Bounds on ground-state correlations in the spinless t–V model on a chain with pentagons and three sites per cell at n = 2/3

Spinless fermions move on an infinite one-dimensional lattice with sites A, B and C in each cell. Each cell's bonds, with the far end's cell offset in brackets, are of three types:
  α: A–C
  β: B–C, B–A(1)
  γ: A–C(1)
Coordination numbers are 3 for A and C, and 2 for B.

  H = Σ_bonds [−t T_ij + V n_i n_j],

with T_ij = c†_i c_j + h.c. and n_i = c†_i c_i. Here t = 1 and V = 1. There are n = 2/3 fermions per site, or 2 per cell, and e is the ground-state energy per site. What can be proved about ⟨n(B0) n(C0)⟩ and ⟨n(B0)⟩ and about other local means, in any ground state averaged over the translations and point symmetries of H? Sites are named by position, so B1 is site B of cell 1.

Bounds and proved ranges are rounded outwards (lower ends down, upper ends up). Percentages and ratios come from the printed numbers.

The state's expectation values (moments) have the given density, and obey four more kinds of constraint. Minimizing and maximizing a mean over all symmetric moments that do so is a semidefinite program, whose dual certifies the range.

Positivity: ⟨O†O⟩ ≥ 0 for every O on one bond, and for all linear combinations of the following. Operators are taken from windows: those of radius 0 to 7, counted in bonds, around the sites A0 C1 hold 2, 6, 11, 15, 19, 23, 27 and 31 sites. The largest supplies c_i. That of radius 3 supplies n_i; c†_i c_j; c_i c_j; ñ_i c_j. Here a pair i, j is a bond; ñ_i = n_i − ½. Adjoints are included. Positivity is also imposed for all O on the sites A0 B0 C0 A1 B1 C1. These involve 814 moments and give e ≥ −0.19182.

Energy: a ground state lies below every trial state. Uncorrelated sites, filled at random, have energy 16/27. A Hartree–Fock state with about equal densities on equivalent sites gives e ≤ −0.17910. Matrix-product states of bond dimension 16 and 40 give e ≤ −0.18724 and −0.18725. So the moments' energy is held below −0.18725.

Stationarity: ⟨[H, O]⟩ = 0 for every number-conserving O. A search among O of low degree gave 29 independent equations with no new moments, raising the bound to −0.19155. An example follows.
O = c†_i c_j − h.c., with i = C1, j = B1, gives after merging equivalent terms
  2⟨n(A1)⟩ − 2⟨n(B1)⟩ − ⟨T(A1,B1)⟩ + ⟨T(C1,A2)⟩ − ⟨T(A0,B1)⟩ + ⟨n(A1) T(B1,C1)⟩ − ⟨n(C1) T(B1,A2)⟩ + ⟨n(A0) T(B1,C1)⟩ = 0.
From the best trial state's unrounded means these terms are about 1.184, −1.633, 0.233, −0.232, 0.142, 0.333, −0.325 and 0.298, which cancel to three decimals. Without stationarity, the moments found at the lowest and highest ⟨n(B0) n(C0)⟩ make it 0.22 and −0.18.

Stability: the state is a ground state of H − μN for some chemical potential μ, so ⟨O†[H − μN, O]⟩ ≥ 0. This is imposed for linear combinations of one-site operators from the window of radius 3. Since μ is unknown, they have to conserve N. For Hermitian O it is the sum rule ⟨[O, [H, O]]⟩ ≥ 0:
  O = n(B0) gives 2⟨T(B0,C0)⟩ ≥ 0.

The table has the proved ranges as constraints are added, and then as some are weakened again.
constraints | ⟨n(B0) n(C0)⟩ | ⟨n(B0)⟩ | seconds
single bonds and energy | 0.1966 to 0.5585 | 0.3933 to 1.0000 | <0.1
positivity and energy | 0.4016 to 0.4475 | 0.7668 to 0.8647 | 4
+ stationarity | 0.4164 to 0.4385 | 0.8051 to 0.8339 | 4
+ stability | 0.4164 to 0.4385 | 0.8051 to 0.8339 | 4
all four, with the mean-field ceiling −0.17910 | 0.4084 to 0.4456 | 0.7906 to 0.8438 | 4
no energy ceiling | 0.1998 to 0.6667 | 0.3330 to 0.9751 | 3
no energy ceiling and no stability | 0.1937 to 0.6667 | 0.3006 to 0.9751 | 4
For ⟨n(B0) n(C0)⟩, stationarity narrows the range by 52%. With no ceiling it is 21 times as wide. For ⟨n(B0)⟩, stationarity narrows the range by 71%. With no ceiling it is 22 times as wide.

With all constraints, the proved ranges are these, beside uncertified values.
mean | bonds apart | proved range | best trial state | mean field
⟨n(B0)⟩ | 0 | 0.8051 to 0.8339 | 0.8164 | 0.8182
⟨n(A0)⟩ | 0 | 0.583 to 0.598 | 0.592 | 0.591
⟨T(A0,C1)⟩ | 1 | 0.436 to 0.527 | 0.469 | 0.474
⟨T(A0,C0)⟩ | 1 | 0.544 to 0.622 | 0.605 | 0.617
⟨T(B0,C0)⟩ | 1 | 0.407 to 0.446 | 0.430 | 0.433
⟨T(C0,A1)⟩ | 2 | −0.257 to −0.190 | −0.232 | −0.239
⟨T(A0,A1)⟩ | 2 | −0.089 to −0.051 | −0.076 | −0.078
⟨T(A0,B1)⟩ | 2 | −0.171 to −0.116 | −0.142 | −0.144
⟨T(A0,B0)⟩ | 2 | −0.241 to −0.193 | −0.233 | −0.238
⟨n(B0) n(C0)⟩ | 1 | 0.4164 to 0.4385 | 0.4280 | 0.4366
⟨n(A0) n(C1)⟩ | 1 | 0.236 to 0.286 | 0.275 | 0.293
⟨n(A0) n(C0)⟩ | 1 | 0.226 to 0.259 | 0.243 | 0.254
⟨n(A0) n(A1)⟩ | 2 | 0.340 to 0.395 | 0.364 | 0.348
⟨n(C0) n(A1)⟩ | 2 | 0.287 to 0.366 | 0.334 | 0.335
⟨n(A0) n(B0)⟩ | 2 | 0.467 to 0.485 | 0.476 | 0.469
⟨n(A0) n(B1)⟩ | 2 | 0.453 to 0.508 | 0.482 | 0.478

The ranges prove, for instance, ⟨n(B0)⟩ > ⟨n(A0)⟩, ⟨T(A0,C0)⟩ > ⟨T(A0,C1)⟩, ⟨T(A0,C0)⟩ > ⟨T(B0,C0)⟩ and ⟨n(B0) n(C0)⟩ > ⟨n(A0) n(C1)⟩. They exclude the mean-field value of ⟨n(A0) n(C1)⟩. The energy itself is known to 0.55% of the 0.77984 gained over the uncorrelated sites: −0.19155 ≤ e ≤ −0.18725.